A one-dimensional cluster A₃B₃ with contact forces

The real line holds three bosons A of mass 4 and three bosons B of mass 5. H = Σpᵢ²/2mᵢ + Σgᵢⱼδ(xᵢ − xⱼ) over 15 pairs (ħ = 1), where g(AA) = −2, g(AB) = −1 and g(BB) = −3. Is A₃B₃ stable, and where is the bottom E of its spectrum?

Decimal bounds, including those on the margin of stability, are rounded outwards (lower ones down, upper ones up). Percentages come from the printed bounds.

A pair of reduced mass μ has the cusp exp(−κ|x|), with κ = −μg: κ(AA) = 2 × 2 = 4, κ(AB) = 1 × 20/9 = 20/9 and κ(BB) = 3 × 5/2 = 15/2. So A₂ is bound at −½ × 4 × 2 = −4, AB is bound at −½ × 20/9 × 1 = −10/9 and B₂ is bound at −½ × 15/2 × 3 = −45/4.

Hall–Post: the internal kinetic energy is the sum of the pairs' relative ones with weights (mᵢ + mⱼ)/27, and each weight divides that pair's energy. That gives E ≥ −3 × 4/(8/27) − 9 × (10/9)/(1/3) − 3 × (45/4)/(10/27) = −1293/8 = −161.6250.

Barta: E is at least the least Hψ/ψ of any positive ψ. The product ψ of the 15 cusps cancels every δ, and decays in each gap at the rate a = Σκ of the pairs spanning it. With vᵢ = −∂ᵢ ln ψ/mᵢ, the ten orderings up to reflection have
ordering | a | v | Hψ/ψ = −Σ½mv² | probability, rounded to sum to 1
AAABBB | 44/3, 64/3, 20, 85/3, 65/3 | −11/3, −5/3, 1/3, −5/3, 4/3, 13/3 | −91 | 0.2007
AABABB | 44/3, 64/3, 307/9, 85/3, 65/3 | −11/3, −5/3, −23/9, 13/9, 4/3, 13/3 | −313/3 | 0.1177
AABBAB | 44/3, 64/3, 307/9, 287/9, 65/3 | −11/3, −5/3, −23/9, 4/9, 23/9, 13/3 | −8851/81 | 0.1046
AABBBA | 44/3, 64/3, 307/9, 287/9, 44/3 | −11/3, −5/3, −23/9, 4/9, 31/9, 11/3 | −2857/27 | 0.1545
ABAABB | 44/3, 287/9, 307/9, 85/3, 65/3 | −11/3, −31/9, −5/9, 13/9, 4/3, 13/3 | −9131/81 | 0.0787
ABABAB | 44/3, 287/9, 307/9, 287/9, 65/3 | −11/3, −31/9, −5/9, 4/9, 23/9, 13/3 | −353/3 | 0.0699
ABABBA | 44/3, 287/9, 307/9, 287/9, 44/3 | −11/3, −31/9, −5/9, 4/9, 31/9, 11/3 | −9251/81 | 0.1033
ABBAAB | 44/3, 287/9, 307/9, 287/9, 65/3 | −11/3, −31/9, −4/9, 5/9, 23/9, 13/3 | −353/3 | 0.0699
BAAABB | 65/3, 287/9, 307/9, 85/3, 65/3 | −13/3, −23/9, −5/9, 13/9, 4/3, 13/3 | −3137/27 | 0.0533
BAABAB | 65/3, 287/9, 307/9, 287/9, 65/3 | −13/3, −23/9, −5/9, 4/9, 23/9, 13/3 | −9811/81 | 0.0474
The least value, in BAABAB, proves E ≥ −9811/81 ≥ −121.1235. The probabilities go as 1/Πa, and averaging with their unrounded values gives E ≤ −107.3757.

The v need not be a gradient. Squaring ∂ᵢ + mᵢvᵢ proves E ≥ −max Σ½mv² whenever the separation speeds of two neighbours, before and after their exchange, add up to at least −2g: 4 for AA, 2 for AB and 6 for BB. The optimum rounds to this, with v reversed and negated in mirror images.
ordering | v | Σ½mv²
AAABBB | −4.09, −2.09, −0.09, −1.33, 1.67, 4.67 | 108.12535
AABABB | −3.93, −1.93, −2.16, 1.08, 1.48, 4.48 | 107.9884
AABBAB | −3.87, −1.87, −2.28, 0.72, 2.32, 4.31 | 108.44465
AABBBA | −3.81, −1.81, −2.45, 0.55, 3.55, 3.56 | 108.20035
ABAABB | −3.75, −3.04, −0.81, 1.19, 1.38, 4.38 | 108.0954
ABABAB | −3.68, −3.12, −0.71, 0.56, 2.37, 4.18 | 108.1278
ABABBA | −3.61, −3.25, −0.61, 0.39, 3.39, 3.58 | 107.95795
ABBAAB | −3.65, −3.26, −0.26, 0.47, 2.47, 4.11 | 108.25685
BAAABB | −3.96, −2.67, −0.67, 1.33, 1.29, 4.29 | 108.0679
BAABAB | −4, −2.56, −0.56, 0.44, 2.48, 4.09 | 108.33945
In AABBBA, for instance, AA has 2 × 2 = 4, AB has −0.64 + 2.64 = 2 with ABABBA, BB has 2 × 3 = 6 and BA has 0.01 + 1.99 = 2 with AABBAB. Hence E ≥ −108.44465.

For an upper bound, let the rate in a gap depend freely on the two groups that it separates: a = 15 for A–A₂B₃, 21.7 for B–A₃B₂, 22.7 for A₂–AB₃, 31.6 for AB–A₂B₂, 29.4 for B₂–A₃B, 22.9 for A₃–B₃ and 34.1 for A₂B–AB₂.
ordering | probability | v | Σ½mv² | contacts Σga
AAABBB | 0.1703 | −3.75, −1.925, −0.05, −1.3, 1.54, 4.34 | 92.78 | −30 − 45.4 − 22.9 − 88.2 − 65.1 = −251.6
AABABB | 0.1143 | −3.75, −1.925, −2.28, 1.175, 1.54, 4.34 | 104.3 | −30 − 22.7 − 34.1 − 29.4 − 65.1 = −181.3
AABBAB | 0.1064 | −3.75, −1.925, −2.28, 0.5, 2.475, 4.34 | 108.5 | −30 − 22.7 − 102.3 − 31.6 − 21.7 = −208.3
AABBBA | 0.1539 | −3.75, −1.925, −2.28, 0.5, 3.32, 3.75 | 104.8 | −30 − 22.7 − 102.3 − 94.8 − 15 = −264.8
ABAABB | 0.0821 | −3.75, −3.32, −0.625, 1.175, 1.54, 4.34 | 112.2 | −15 − 31.6 − 68.2 − 29.4 − 65.1 = −209.3
ABABAB | 0.0764 | −3.75, −3.32, −0.625, 0.5, 2.475, 4.34 | 116.4 | −15 − 31.6 − 34.1 − 31.6 − 21.7 = −134
ABABBA | 0.1106 | −3.75, −3.32, −0.625, 0.5, 3.32, 3.75 | 112.8 | −15 − 31.6 − 34.1 − 94.8 − 15 = −190.5
ABBAAB | 0.0764 | −3.75, −3.32, −0.5, 0.625, 2.475, 4.34 | 116.4 | −15 − 94.8 − 34.1 − 63.2 − 21.7 = −228.8
BAAABB | 0.0568 | −4.34, −2.475, −0.625, 1.175, 1.54, 4.34 | 115.9 | −21.7 − 63.2 − 68.2 − 29.4 − 65.1 = −247.6
BAABAB | 0.0528 | −4.34, −2.475, −0.625, 0.5, 2.475, 4.34 | 120.1 | −21.7 − 63.2 − 34.1 − 31.6 − 21.7 = −172.3
The unrounded entries give E ≤ −107.8083, and sums of 3, 8 and 24 such functions, which lack in–out correlation between identical particles, give −107.8478, −107.9059 and −107.9243 (0.98 s).

Against E ≤ −107.9243, relative gaps are 50% for Hall–Post, 12% for Barta and 0.21% for the unrounded v, whose bound is −108.1537 (30 ms). Uncertified, the optimum's multipliers (and the trial state) give probability 0.147 (0.162) to AAABBB, 0.158 (0.156) to AABBBA and 0.108 (0.112) to AABABB, the trial state's three likeliest orderings, while ⟨δ⟩ is 7.62 (7.58) for AA, 7.62 (7.63) for AB and 11.34 (11.29) for BB.

The same bound on the fragments gives thresholds of at least −74.4433 for A + A₂B₃, −61 for A₃ + B₃, at least −58.5856 for A₂ + AB₃, at least −51.6176 for B + A₃B₂, at least −35.6374 for B₂ + A₃B, at least −28.8708 for AB + A₂B₂ and at least −23.4645 for A₂B + AB₂. So A₃B₃ is stable, by at least 33.4810, or about 31% of |E|.